The 6hφ level of BH⁵⁺ at R = 2 bohr

An electron in ℝ³ has H = −½Δ − 5/r_A − 1/r_B in atomic units, with A and B fixed 2 apart. In ξ = (r_A+r_B)/2 and η = (r_B−r_A)/2, 6hφ has axial angular momentum m = 3, no node in ξ and 2 nodes in η. We enclose the 6hφ eigenvalue E.

Bounds are rounded outwards (lower ones down, upper ones up). Gaps and percentages come from the printed numbers, unless stated otherwise.

At R = 0 the level is the 6h state of charge 6, at −1/2. 4fφ, 5gφ and 6hφ never cross, so at large R they end at −25/32 (n = 4 on A), −1/2 (n = 5 on A) and −25/72 (n = 6 on A), 6hφ with parabolic numbers n₁ = 0, n₂ = 2. The united-atom series −1/2 − (1/7722)R² estimates −0.50052, without proof.

With E = −(1/2)p², 2r_Ar_B(H−E) splits into
X = −∂(ξ²−1)∂ + 9/(ξ²−1) + p²(ξ²−1) − 12ξ on ξ > 1 and Y = −∂(1−η²)∂ + 9/(1−η²) + p²(1−η²) − 8η on |η| < 1.
Let α be X's lowest eigenvalue, and β Y's third. Both grow with p, and they cancel at the p of 6hφ. So any p and λ with α ≥ λ ≥ −β prove E ≥ −(1/2)p², and the reverse inequalities prove the reverse.

For a lower bound take p = 1.005 and λ = −30.6, and put ν = 12/2p = 400/67 and x = 2.01(ξ−1). Expand in Laguerre functions, f = x^(3/2) e^(−x/2) Σ cₖLₖ⁽³⁾(x), whose squared norms go as the binomials C(k+3,3). X is the diagonal 4.02(k+2) − ν(ν−1) − 12, plus D†D with D = x d/dx + x/2 − 333/67, minus 9.045/(x+4.02). D†D is a sum of squares that link neighbouring k. The last term is −9/4 plus more squares, since f²x/(x+4.02) is the minimum of (f−d)² + xd²/4.02 over a second series d with coefficients dₖ. Dropping the squares that reach k ≥ 3 can only lower X + 30.6. It leaves a diagonal tail ≥ 6.77 and this form, exact in the proof and rounded here:
−5.283c₀² − 5.050c₁² + 27.57c₂² + (3.470c₀ + 4c₁)² + 4(2.470c₁ + 5c₂)² + 2.25(c₀ − d₀)² + 9(c₁ − d₁)² + 22.5(c₂ − d₂)² + 2.239(d₀ − d₁)² + 11.19(d₁ − d₂)².
Gaussian elimination, here and below on the exact form, gives the pivots 4.49 (d₀), 7.88 (c₀), 21.2 (d₁), 17.6 (c₁), 27.0 (d₂), 5.85 (c₂). Each negative one counts an eigenvalue under λ, and with no negative pivot, α ≥ −30.6.

On series Σ (2l+1)uₗPₗ⁽³⁾(η) of associated Legendre functions, Y − 30.6 has the form Σ C(l+3,6)[(2l+1)(l²+l−38.6)uₗ² + 8(l+4)(uₗ−uₗ₊₁)² + 1.010025(l+4)(l+5)(uₗ−uₗ₊₂)²/(2l+3)]. Dropping the squares that reach l ≥ 9 leaves a tail ≥ 51.4 and this symmetric 6×6 band matrix:
l | diagonal | to l+1 | to l+2 | pivot
3 | −123.9 | −56 | −6.285 | −124
4 | −621.5 | −448 | −46.28 | −596
5 | 17.27 | −2016 | −195.8 | 350
6 | 13117 | −6720 | −622.2 | 1902
7 | 80206 | −18480 | – | 47880
8 | 281426 | – | – | 271976
With 2 negative pivots, β ≥ 30.6 and E ≥ −(1/2)(1.005)² ≥ −0.506.

For an upper bound keep every square, but set the coefficients with k ≥ 3 or l ≥ 9 to zero, which can only raise α and β. At p = 0.995, λ = −30.7 and ν = 1200/199, X + 30.7 gives
−5.923c₀² − 7.770c₁² + 20.37c₂² + (3.530c₀ + 4c₁)² + 4(2.530c₁ + 5c₂)² + 10(1.530c₂)² + 2.25(c₀ − d₀)² + 9(c₁ − d₁)² + 22.5(c₂ − d₂)² + 2.261(d₀ − d₁)² + 11.31(d₁ − d₂)² + 33.92d₂²,
which is about −5.1 at (d₀, c₀, d₁, c₁, d₂, c₂) = (2, 5, −1, −3, 0, 1), so α < −30.7. Y − 30.7 gives Σ C(l+3,6)[(2l+1)(l²+l−38.7)uₗ² + 8(l+4)(uₗ−uₗ₊₁)² + 0.990025(l+4)(l+5)(uₗ−uₗ₊₂)²/(2l+3)]:
l | diagonal | to l+1 | to l+2 | pivot
3 | −124.7 | −56 | −6.160 | −125
4 | −628.7 | −448 | −45.36 | −604
5 | −17.53 | −2016 | −191.9 | 311
6 | 12995 | −6720 | −609.9 | 368
7 | 81501 | −18480 | – | −90014
8 | 328735 | – | – | 338847
With 3 negative pivots, β < 30.7 and E < −0.495.

Keeping N Laguerre and L Legendre terms, and tuning p, gives these bounds on E. The spreads are the distances between the two bounds on α, and on β, at the true p.
N | L | α spread | β spread | lower | upper | gap/(−E) | time
0 | 0 | – | – | −0.797 | none | – | 6 ms
2 | 4 | 4 | 1 | −0.545 | −0.462 | 17% | 7 ms
3 | 6 | 0.3 | 0.001 | −0.5025 | −0.4973 | 1.0% | 9 ms
4 | 6 | 0.002 | 0.001 | −0.500298 | −0.500245 | 0.011% | 8 ms
5 | 8 | 9×10⁻⁶ | 1×10⁻⁷ | −0.50026526 | −0.50026511 | 3.0×10⁻⁵% | 9 ms
6 | 8 | 2×10⁻⁷ | 1×10⁻⁷ | −0.5002652053 | −0.5002651995 | 1.2×10⁻⁶% | 7 ms
The first row, with no squares, solves 8p + 6/p − 36/p² = −7.75. With long cuts but one whole group of squares omitted, the bound is −0.658 without 8(1−η) (32% too low), −0.569 without D†D (14% too low), −0.524 without the differences of the dₖ (4.7% too low) and −0.511 without p²(1−η²) (2.1% too low). The estimate −0.50052 was 0.051% too low.

Uncertified, the eigenfunctions of X and Y for 6hφ have ⟨ξ⟩ = 5.574, ⟨ξ²⟩ = 33.75, ⟨η⟩ = −0.006 and ⟨η²⟩ = 0.343. So ⟨1/r_A⟩ = (5.574 − 0.006)/(33.75 − 0.343) = 0.167, ⟨1/r_B⟩ = (5.574 + 0.006)/(33.75 − 0.343) = 0.167. Their unrounded values give ⟨−½Δ⟩ = 0.500 and, by the virial theorem, dE/dR = −1.8×10⁻⁵.

Changing B's charge at R = 2, cuts that reach a gap of 0.01% before rounding give:
Z_B | p | N | L | E
0 | 0.83 | 5 | 6 | [−0.34725, −0.34722]
0.25 | 0.88 | 5 | 6 | [−0.38289, −0.38285]
0.5 | 0.92 | 5 | 6 | [−0.42027, −0.42024]
0.75 | 0.96 | 5 | 6 | [−0.45941, −0.45937]
1 | 1.0 | 5 | 6 | [−0.50029, −0.50026]
1.25 | 1.0 | 4 | 6 | [−0.54294, −0.54288]
1.5 | 1.1 | 4 | 6 | [−0.58732, −0.58726]